Testing a local energy checked on a grid for a linear-plus-quadratic potential in three dimensions

(a) A particle in three dimensions has H = −∇² + V with V = 2r² − 9r (ħ²/2m = 1). E₀ is its lowest energy with angular momentum ℓ = 1. Writing ψ = rYf(r), with Y a spherical harmonic, makes f a radial function in 5 dimensions, with ∇²f = f″ + 4f′/r and weight r⁴. Let C be the least value of Hξ/ξ at r = 1/2, 1 and 2, where ξ > 0 stands for f and has −ξ′/ξ = r/2. Prove or refute the claim E₀ ≥ C.
(b) E₀ is its lowest energy with angular momentum ℓ = 2. Writing ψ = r²Yf(r), with Y a spherical harmonic, makes f a radial function in 7 dimensions, with ∇²f = f″ + 6f′/r and weight r⁶. Let C be the least value of Hξ/ξ at r = 1/2, 1 and 2, where ξ > 0 stands for f and has −ξ′/ξ = r. The rest is as in (a).
(c) E₀ is its lowest energy with angular momentum ℓ = 3. Writing ψ = r³Yf(r), with Y a spherical harmonic, makes f a radial function in 9 dimensions, with ∇²f = f″ + 8f′/r and weight r⁸. Let C be the least value of Hξ/ξ at r = 1/2, 1 and 2, where ξ > 0 stands for f and has −ξ′/ξ = r. The rest is as in (a).

Bounds are rounded outwards (lower ones down, upper ones up). Gaps and percentages come from the rounded numbers as printed.

(a) The local energy is 2r² − 9r + 5/2 − r²/4 = 7r²/4 − 9r + 5/2, with the values
  r = 1/2: 7/16 − 9/2 + 5/2 = −25/16
  r = 1: 7/4 − 9 + 5/2 = −19/4
  r = 2: 7 − 18 + 5/2 = −17/2
so C = −17/2 = −8.5. But at r = 5/2 it is 175/16 − 45/2 + 5/2 = −145/16, which is lower, so Barta's inequality with ξ does not give C.

For real W(r), integrating ‖f′ + Wf‖² by parts gives H = A†A + U, with A = d/dr + W and U = V + div W − W², where div W = W′ + 4W/r (it is enough to treat f that vanish near r = 0). As A†A ≥ 0, E₀ ≥ inf U, and a number lies under U if the difference can be written with no negative term. With W = kr + b + a/r, U = (2 − k²)r² − (2bk + 9)r − 2ak − b² + 5k + (4b − 2ab)/r + (3a − a²)/r², and inf U is largest near a = 1.27, b = −2.93 and k = 1.38. For W = 27r/20 − 57/20 + 6/(5r),
  div W = 27/4 − 57/(5r) + 18/(5r²) and W² = 729r²/400 − 1539r/200 + 909/80 − 171/(25r) + 36/(25r²)
  U = 71r²/400 − 261r/200 − 369/80 − 114/(25r) + 54/(25r²)
  r²(U + 661/80) = 71r⁴/400 − 261r³/200 + 73r²/20 − 114r/25 + 54/25 = (r − 2)²[(1/6)(r − 9/5)² + 13r²/1200] + r³/200 ≥ 0
so E₀ ≥ −661/80 > −8.263. That exceeds C, so the claim is true here.

Upper bound. The mean energy of any trial state is at least E₀. The state f = e^(−a²r²/2) has ⟨rⁿ⁺²⟩/⟨rⁿ⟩ = (n + 5)/(2a²) and ⟨r⟩ = 8/(3√π·a), and kinetic energy 5a²/2. So ⟨H⟩ = 5a²/2 + 5/a² − 24/(√π·a), which has a minimum near a = 0.666, and a = 2/3 gives E₀ ≤ 10/9 + 45/4 − 36/√π = 445/36 − 36/√π < −7.949.

A more flexible state does better. Take f = (1 − r/6)φ with φ = r⁵ e^(−17r/6), so that f′/φ = 17r/36 − 23/6 + 5/r. Averaging over the normalized φ², ⟨rⁿ⁺¹⟩/⟨rⁿ⟩ = 3(n + 15)/17, so ⟨1/r²⟩ = 289/1638, ⟨1/r⟩ = 17/42, ⟨r⟩ = 45/17, ⟨r²⟩ = 2160/289, ⟨r³⟩ = 6480/289 and ⟨r⁴⟩ = 349920/4913. Then
  norm = ⟨r²/36 − r/3 + 1⟩ = 60/289 − 15/17 + 1 = 94/289
  kinetic = ⟨289r²/1296 − 391r/108 + 233/12 − 115/(3r) + 25/r²⟩ = 5/3 − 115/12 + 233/12 − 1955/126 + 7225/1638 = 647/1638
  potential = ⟨r⁴/18 − 11r³/12 + 5r² − 9r⟩ = 19440/4913 − 5940/289 + 10800/289 − 405/17 = −14985/4913
and E₀ ≤ (647/1638 − 14985/4913)/(94/289) < −8.162.

So −8.263 ≤ E₀ ≤ −8.162, a gap of 5.3% of the height above the bottom of the well (1.90). Numerically (uncertified) E₀ ≈ −8.2290. On the same scale the lower bound misses it by 1.8%, and the upper bounds −7.949 and −8.162 by 15% and 3.5%. C = −8.5 lies below the numerical E₀ by 14% of that scale.

(b) The local energy is 2r² − 9r + 7 − r² = r² − 9r + 7, with the values
  r = 1/2: 1/4 − 9/2 + 7 = 11/4
  r = 1: 1 − 9 + 7 = −1
  r = 2: 4 − 18 + 7 = −7
so C = −7. But at r = 4 it is 16 − 36 + 7 = −13, which is lower, so Barta's inequality with ξ does not give C.

The state f = e^(−a²r²/2) has ⟨rⁿ⁺²⟩/⟨rⁿ⟩ = (n + 7)/(2a²) and ⟨r⟩ = 16/(5√π·a), and kinetic energy 7a²/2. So ⟨H⟩ = 7a²/2 + 7/a² − 144/(5√π·a), which has a minimum near a = 0.736, and a = 3/4 gives E₀ ≤ 63/32 + 112/9 − 192/(5√π) < −7.25. That is less than C, so the claim is false.

A valid lower bound. For real W(r), integrating ‖f′ + Wf‖² by parts gives H = A†A + U, with A = d/dr + W and U = V + div W − W², where div W = W′ + 6W/r (it is enough to treat f that vanish near r = 0). With W = ar, U = (2 − a²)r² − 9r + 7a, and inf U is largest near a = 0.518. For W = r/2,
  div W = 7/2 and W² = r²/4
  U = 7r²/4 − 9r + 7/2
  U + 113/14 = 7r²/4 − 9r + 81/7 = (7/4)(r − 18/7)² ≥ 0
so E₀ ≥ −113/14 > −8.08.

So −8.08 ≤ E₀ ≤ −7.25, a gap of 31% of the height above the bottom of the well (2.70). Numerically (uncertified) E₀ ≈ −7.423. On the same scale the lower bound misses it by 24%, and the upper by 6.4%. C = −7 lies above the numerical E₀ by 16% of that scale.

(c) The local energy is 2r² − 9r + 9 − r² = r² − 9r + 9, with the values
  r = 1/2: 1/4 − 9/2 + 9 = 19/4
  r = 1: 1 − 9 + 9 = 1
  r = 2: 4 − 18 + 9 = −5
so C = −5. But at r = 4 it is 16 − 36 + 9 = −11, which is lower, so Barta's inequality with ξ does not give C.

The state f = e^(−a²r²/2) has ⟨rⁿ⁺²⟩/⟨rⁿ⟩ = (n + 9)/(2a²) and ⟨r⟩ = 128/(35√π·a), and kinetic energy 9a²/2. So ⟨H⟩ = 9a²/2 + 9/a² − 1152/(35√π·a), which has a minimum near a = 0.785, and a = 3/4 gives E₀ ≤ 81/32 + 16 − 1536/(35√π) < −6.22. That is less than C, so the claim is false.

A valid lower bound. For real W(r), integrating ‖f′ + Wf‖² by parts gives H = A†A + U, with A = d/dr + W and U = V + div W − W², where div W = W′ + 8W/r (it is enough to treat f that vanish near r = 0). With W = ar, U = (2 − a²)r² − 9r + 9a, and inf U is largest near a = 0.599. For W = 2r/3,
  div W = 6 and W² = 4r²/9
  U = 14r²/9 − 9r + 6
  U + 393/56 = 14r²/9 − 9r + 729/56 = (14/9)(r − 81/28)² ≥ 0
so E₀ ≥ −393/56 > −7.02.

So −7.02 ≤ E₀ ≤ −6.22, a gap of 21% of the height above the bottom of the well (3.74). Numerically (uncertified) E₀ ≈ −6.389. On the same scale the lower bound misses it by 17%, and the upper by 4.5%. C = −5 lies above the numerical E₀ by 37% of that scale.